Relaxation rate of a birth–death process with mate-limited reproduction

A count n = 0, 1, 2, … rises by one at rate b(n) = 2 + n²/(n + 1) (inflow + mate-limited reproduction) and falls by one at rate d(n) = 0.25n(n − 1) + 2 min(n, 4) (pairwise competition + service). Bound the generator's gap Δ, with no cut-off on n.

Bounds are rounded outwards (lower ones down, upper ones up). Percentages come from the printed bounds.

For any observable f, the differences f(n+1) − f(n) decay under a tridiagonal matrix whose row n is −d(n), a(n) = b(n) + d(n+1), −b(n+1). Constants drop out, so its lowest level is Δ. A positive trial vector with successive ratios v(n) gives Chen's Barta-type bound Δ ≥ inf κ(n), κ = a(n) − d(n)/v(n−1) − b(n+1)v(n).
With v = 1, κ = (n³ + n² − 4n − 2)/[2(n + 1)(n + 2)] for n ≥ 4, and runs 1.5, 5/3, 25/12, 2.55, 31/30, 32/21, 113/56, …. Its least value is at n = 4, so Δ ≥ 31/30.
With v = 11/10, κ = (5n⁴ + 98n³ + 155n² − 168n − 10)/[220(n + 1)(n + 2)] for n ≥ 4, and runs 1.25, 50/33, 2.07, 2.71, 17/12, 1.99, …. Its least value is at n = 0, so Δ ≥ 5/4.

From π(n+1)/π(n) = b(n)/d(n+1), the equilibrium π runs 0.338, 0.338, 0.188, 0.083, 0.032, 0.013, 0.0051, …, with median 1. Hardy's inequality gives Δ ≥ 1/(4B), where B is the largest product of a tail's probability and the resistance Σ1/(πb) between it and the median. From the unrounded π, the largest on each side are 1/b(0) = 1/2 for n = 0 and 0.324 × 1.18 for n ≥ 2. So Δ ≥ 1/(4 × 0.5) ≥ 0.500.

To force κ ≥ x, take p(n) = b(n+1)v(n) from the pivots p(n) = a(n) − x − b(n)d(n)/p(n−1):
n | b | d | a | p at x = 1.77, rounded down | at 1.78, up
0 | 2 | 0 | 4 | 2.23 | 2.22
1 | 2.5 | 2 | 7 | 2.98 | 2.97
2 | 10/3 | 4.5 | 65/6 | 4.02 | 4.01
3 | 4.25 | 7.5 | 15.25 | 5.55 | 5.53
4 | 5.2 | 11 | 18.2 | 6.12 | 6.08
5 | 37/6 | 13 | 65/3 | 6.79 | 6.71
6 | 50/7 | 15.5 | 359/14 | 7.56 | 7.37
7 | 8.125 | 18.5 | 30.125 | 8.47 | 7.95
8 | 82/9 | 22 | 316/9 | 9.67 | 8.12
9 | 10.1 | 26 | 40.6 | 11.6 | 6.49
10 | 122/11 | 30.5 | 1025/22 | – | −7.31
As p(9) ≥ b(10), continue with v = 1. Then κ(10 + j) − 1.77 ≥ (50j³ + 1373j² + 11729j + 29536)/[100(j + 11)(j + 12)] ≥ 0, so Δ ≥ 1.77. The pivot −7.31 shows that a finite block has a level at or below 1.78, so Δ ≤ 1.78.

The same two tests, with x optimized:
pivots kept | tail v | Δ ≥ | Δ ≤ | width over the best upper bound | seconds
2 | 11/10 | 1.40 | 2.81 | 79% | 0.1
4 | 11/9 | 1.66 | 2.07 | 23% | 0.1
6 | 1 | 1.7658 | 1.856 | 5.1% | 0.08
9 | 1 | 1.7742 | 1.7823 | 0.46% | 0.1
11 | 1 | 1.77540 | 1.77638 | 0.055% | 0.1
13 | 1 | 1.77554 | 1.77564 | 0.0056% | 0.1
15 | 1 | 1.77555 | 1.77557 | 0.0011% | 0.08

So 1.77555 ≤ Δ ≤ 1.77557, a width of 0.0011% of the upper bound. Hardy reaches 28% of that bound, and v = 11/10 reaches 70%. The test function n has ⟨b⟩/Var n ≈ 2.81/1.57, about 1.01 times that bound (uncertified).